Rotational levels of ⁷⁵As¹²⁷I up to J = 80

For the ³Σ⁻ state of ⁷⁵As¹²⁷I, with electron spin ignored, let ρ = r/(2.519 Å) > 0 be the scaled bond length and z = 1 − 1/ρ. At rotational quantum number J, in cm⁻¹,

H_J = 0.05639(−d²/dρ² + J(J + 1)/ρ²) + V, V = 279200z² − 409000z³ − 364000z⁴ − 796000z⁵ + 28000000z⁶.

The constant B = 0.05639 belongs to the reduced mass 47.109 u. V was fitted to CCSD(T)/def2-TZVPP energies from 2.30 to 2.82 Å (rms error 0.9 cm⁻¹ about its unrounded minimum) and made to keep a single well outside that range; the rounded numbers define H_J.

Bound the lowest eigenvalue E(J) for J ≤ 80, and the rotational constant B₀ = 0.05639⟨1/ρ²⟩ of the J = 0 state. All claims are about this model, not about experiment.

Bounds, including the coefficients of linear ones, the range of B₀'s percentage change and any figure marked "at least", are rounded outwards (lower ones down, upper ones up). Gaps and percentages come from the printed numbers.

By Sturm's theorem V ≥ 218460z² for all z < 1. The right side is Kratzer's potential, 218460/ρ² − 436920/ρ + 218460. Its 1/ρ² term joins the centrifugal one, leaving a Coulomb problem at any J. With g = 218460/0.05639 = 3874091.15 and n = ½ + √(g + (J + ½)²),

E(J) ≥ 218460·(1 − g/n²).

At J = 0, n = 1968.771171 and E ≥ 110.9; at J = 80, n = 1970.416597 and E ≥ 475.4. The curve 219000(z − 0.0004)² − 1, also under V and with its own g = 3883667.32, gives a lower bound β on the next level when n is raised by 1.

Trial functions ρ^p exp(−bρ) have rational moments. For J = 0 take p = 2222.1 and b = 2220, so that (4444.2 − k)⟨zᵏ⁺¹⟩ = (4.2 − 2k)⟨zᵏ⟩ + k⟨zᵏ⁻¹⟩ and ⟨z⟩ = 0.000945, ⟨z²⟩ = 0.000225531, ⟨z³⟩ = 4.356×10⁻⁷, ⟨z⁴⟩ = 1.52×10⁻⁷, ⟨z⁵⟩ = 2.62×10⁻¹⁰ and ⟨z⁶⟩ = 1.71×10⁻¹⁰. The kinetic energy is 0.05639·2220²/4443.2 = 62.5478 and ⟨V⟩ = 62.9682 − 0.1782 − 0.0554 − 0.0002 + 0.0048. The sum ε, rounded up below, is an upper bound, and with the variance σ² Temple's lower bound is ε − σ²/(β − ε).

J | Kratzer's bound | p | b | ε | σ² | β | Temple's bound
0 | 110.9 | 2222.1 | 2220 | 125.288 | 11.5 | 331.7 | 125.231
20 | 134.6 | 2222.3 | 2220 | 148.930 | 11.5 | 355.3 | 148.873
40 | 203.3 | 2222.8 | 2220 | 217.582 | 11.5 | 423.9 | 217.526
60 | 316.9 | 2219.75 | 2216 | 331.178 | 11.6 | 537.3 | 331.121
80 | 475.4 | 2215 | 2210 | 489.606 | 11.7 | 695.4 | 489.548

At J = 80 the gap between the bounds, relative to the rotational energy 364.3, is 3.9% with Kratzer's curve (200 ms) and 0.016% with Temple's (70 ms, given β). Mixing in the powers ρ^(p−2) to ρ^(p+2) gives [489.590108, 489.590127], or 5.2×10⁻⁶% (4 ms, given β, p and b), and with ρ^(p−4) to ρ^(p+4) the gap is 2.7×10⁻⁷% (9 ms). Those nine functions give 125.271719 ≤ E(0) ≤ 125.271720, 148.914029 ≤ E(20) ≤ 148.914030, 217.566460 ≤ E(40) ≤ 217.566461, 331.162112 ≤ E(60) ≤ 331.162113 and 489.590123 ≤ E(80) ≤ 489.590124.

H_J is linear in λ = J(J + 1), so E is a minimum of linear functions and concave in λ. It lies above the chord from λ = 0 to 6480, and below the line given by the J = 0 trial function, whose ⟨1/ρ²⟩ is 4440²/(4444.2·4443.2). For all 81 values of J at once,

125.271 + 0.0562219λ ≤ E(J) ≤ 125.288 + 0.0562962λ.

At J = 40 (λ = 1640) this reads 217.474916 ≤ E ≤ 217.613768. The chord loses 0.092 there, against 14 for Kratzer's curve.

B₀ is the slope at λ = 0, so it lies between the slopes of the chords on either side. The operator is just as well defined for the unphysical λ = ±¼. Thirteen functions give E ≥ 125.25764546277 at λ = −¼, E ≤ 125.27171946571 at 0 and E ≥ 125.28579346721 at ¼, so 0.0562960060 ≤ B₀ ≤ 0.0562960118. Zero-point motion thus changes the rotational constant of ⁷⁵As¹²⁷I by −0.1667% to −0.1666%. Dunham's first-order estimate, with ω = 2√(0.05639·279200) and a₁ = −409000/279200 − 2, is B + 3B²(1 + a₁)/ω = 0.056296301, too high by at least 2.8×10⁻⁷.

Concavity also makes the rigid rotor E(0) + B₀λ an upper bound. Its certified excess, beside the usual centrifugal estimate (0.05639²/279200)λ², is:

J | excess | estimate
20 | [0.0020115, 0.0020160] | 0.00200903
40 | [0.030707, 0.030720] | 0.0306321
60 | [0.152987, 0.153012] | 0.152564
80 | [0.479713, 0.479754] | 0.47823

At J = 80 the estimate is too low by at least 0.0014.

Gaps and ratios use the printed bounds unless stated. Intermediate decimals and uncertified values are each rounded from full precision.